A ground-state bootstrap for a spin-½ chain of period two with XIZ, YYZ, ZYY, ZZ and Z terms

Each cell n ∈ ℤ has two spins ½, with Pauli matrices (Xₙ, Yₙ, Zₙ) and (X′ₙ, Y′ₙ, Z′ₙ), and

H = Σₙ [−XₙZₙ₊₁ + YₙY′ₙZₙ₊₁ + ZₙY′ₙYₙ₊₁ − 0.25 Z′ₙZₙ₊₁ + 2 Zₙ].

Without a trial state, bound ⟨Zₙ⟩ and the energy per cell, e, in every translation-invariant ground state.

Bounds are rounded outwards (lower ones down, upper ones up). Widths and percentages come from the printed bounds.

A ground state is stationary and no local operator A can lower its energy, so ⟨[H, A]⟩ = 0 and ⟨A†[H, A]⟩ ≥ 0. For example,

[H, Xₙ] = 2i(2Yₙ − 0.25Z′ₙ₋₁Yₙ − Xₙ₋₁Yₙ + Yₙ₋₁Y′ₙ₋₁Yₙ − Zₙ₋₁Y′ₙ₋₁Zₙ + YₙY′ₙYₙ₊₁ − ZₙY′ₙZₙ₊₁),
[H, Zₙ] = 2i(YₙZₙ₊₁ + Zₙ₋₁Y′ₙ₋₁Xₙ + XₙY′ₙZₙ₊₁),
[H, X′ₙ] = 2i(−0.25Y′ₙZₙ₊₁ − YₙZ′ₙZₙ₊₁ − ZₙZ′ₙYₙ₊₁),
[H, Z′ₙ] = 2i(YₙX′ₙZₙ₊₁ + ZₙX′ₙYₙ₊₁).

A semidefinite program over locally translation-invariant density matrices on four spins (ordered 1, 1′, 2, …) gives only ⟨Zₙ⟩ ≥ −1. Each line adds one equation, or the real part of one inequality, rescaled and with its strings translated to the origin. It was picked for its gain and brevity, from up to 12 violated ones tried at that step. Its value at the previous optimum and the program's new bound follow.
- A = Y₁: ⟨8X₁ − Z′₁X₂ − 4X₁X₂ + 4Z₁Z₂ + 4X₁Y′₁Y₂ + 4Y₁Y′₁X₂⟩ = 0 (was 4.00), and now ⟨Zₙ⟩ ≥ −0.955.
- A = X₁Y′₁: ⟨8Y₁Y′₁ + 4Y₁Y₂ − 4Z₁Z₂ + X₁X′₁Z₂ − Z′₁Y₂Y′₂ − 4X₁Y₂Y′₂ + 4Y₁Y′₁Y₂Y′₂ − 4Z₁Y′₁Z₂Y′₂⟩ = 0 (was −6.58), and now ⟨Zₙ⟩ ≥ −0.952.
- A = X′₁ − iY′₁: ⟨Z₁ + Z′₁Z₂ − 2Y₁Y′₁Z₂ − 2Z₁Y′₁Y₂⟩ ≥ 0 (was −0.84), and now ⟨Zₙ⟩ ≥ −0.943.
- A = Y′₁X₂Z′₂: ⟨2Y′₁Y₂Z′₂ + Y₁Y₂Z′₂ − Z₁Z₂Z′₂ − X₁Y′₁Y₂Z′₂⟩ = 0 (was 0.51), and now ⟨Zₙ⟩ ≥ −0.931.

Starting afresh from ⟨Zₙ⟩ ≤ 1:
- A = 2Y₁ + iZ₁: ⟨12Z₁ − Z′₁Z₂ − 9X₁Z₂ + 5Y₁Y′₁Z₂ + 5Z₁Y′₁Y₂⟩ ≤ 0 (was 12.00), and now ⟨Zₙ⟩ ≤ 0.756.
- A = Y₁: ⟨8X₁ − Z′₁X₂ − 4X₁X₂ + 4Z₁Z₂ + 4X₁Y′₁Y₂ + 4Y₁Y′₁X₂⟩ = 0 (was 5.52), and now ⟨Zₙ⟩ ≤ 0.668.
- A = X₁Y′₁: ⟨8Y₁Y′₁ + 4Y₁Y₂ − 4Z₁Z₂ + X₁X′₁Z₂ − Z′₁Y₂Y′₂ − 4X₁Y₂Y′₂ + 4Y₁Y′₁Y₂Y′₂ − 4Z₁Y′₁Z₂Y′₂⟩ = 0 (was −6.75), and now ⟨Zₙ⟩ ≤ 0.619.
- A = X₁ − 2iY₁: ⟨16X₁ − 40Z₁ + 4Z′₁ − 16Y₁Y′₁ − 16Y′₁Y₂ + 5Z′₁Z₂ + 36X₁Z₂ − 24Y₁Y′₁Z₂ − 24Z₁Y′₁Y₂⟩ ≥ 32 (was 25.05), and now ⟨Zₙ⟩ ≤ 0.597.

Starting afresh from e ≤ 3.055:
- A = X₁ − 2iY₁: ⟨16X₁ − 40Z₁ + 4Z′₁ − 16Y₁Y′₁ − 16Y′₁Y₂ + 5Z′₁Z₂ + 36X₁Z₂ − 24Y₁Y′₁Z₂ − 24Z₁Y′₁Y₂⟩ ≥ 32 (was −89.93), and now e ≤ 0.253.
- A = Z₁Y′₁: ⟨4X₁Z₂ + 4Y₁Y′₁Z₂ + Z₁X′₁Z₂ + 4Z₁Y′₁X₂Y′₂⟩ = 0 (was 3.08), and now e ≤ 0.204.
- A = 2Y₁ + iZ₁: ⟨12Z₁ − Z′₁Z₂ − 9X₁Z₂ + 5Y₁Y′₁Z₂ + 5Z₁Y′₁Y₂⟩ ≤ 0 (was 1.09), and now e ≤ 0.160.

The state may be averaged over complex conjugation and over the Pauli strings that commute with H, which settles many equations. With the remaining ones that fit the window (for single strings A within it), and the inequalities of all A on k adjacent spins, the bounds are as follows. Widths are those of e, relative to the estimate |e| ≈ 2.85734 from the trial state below.

spins | k | equations | ⟨Zₙ⟩ | e | width / |e| | time
3 | 1 | 2 | −0.956 to 0.632 | −3.180 to 0.111 | 115% | 0.04 s
4 | 1 | 7 | −0.923 to 0.537 | −3.055 to 0.073 | 109% | 0.1 s
5 | 3 | 44 | −0.831 to −0.748 | −2.8753 to −2.727 | 5.2% | 2 s

A matrix-product state of bond dimension 32 has ⟨Zₙ⟩ = −0.8183 and proves e ≤ −2.85734. On five spins:

conditions | ⟨Zₙ⟩
equations only | −0.855 to 0.855
equations, k = 1 | −0.854 to 0.441
equations, k = 2 | −0.845 to −0.392
equations, k = 3 | −0.831 to −0.748
e ≤ −2.85734 only | −0.880 to −0.725
equations, k = 3, e ≤ −2.85734 | −0.827 to −0.792

The interval from commutators, of width 0.083, is 1.9 times narrower than the one from the trial energy, of width 0.155. On five spins positivity alone gives e ≥ −2.8899, and commutators raise that to −2.8753, closing about 45% of its gap to −2.85734. Without a trial state, the best bounds are −0.831 ≤ ⟨Zₙ⟩ ≤ −0.748 and −2.8753 ≤ e ≤ −2.727. They come from the first table's row for five spins. The programs' certificates are not printed.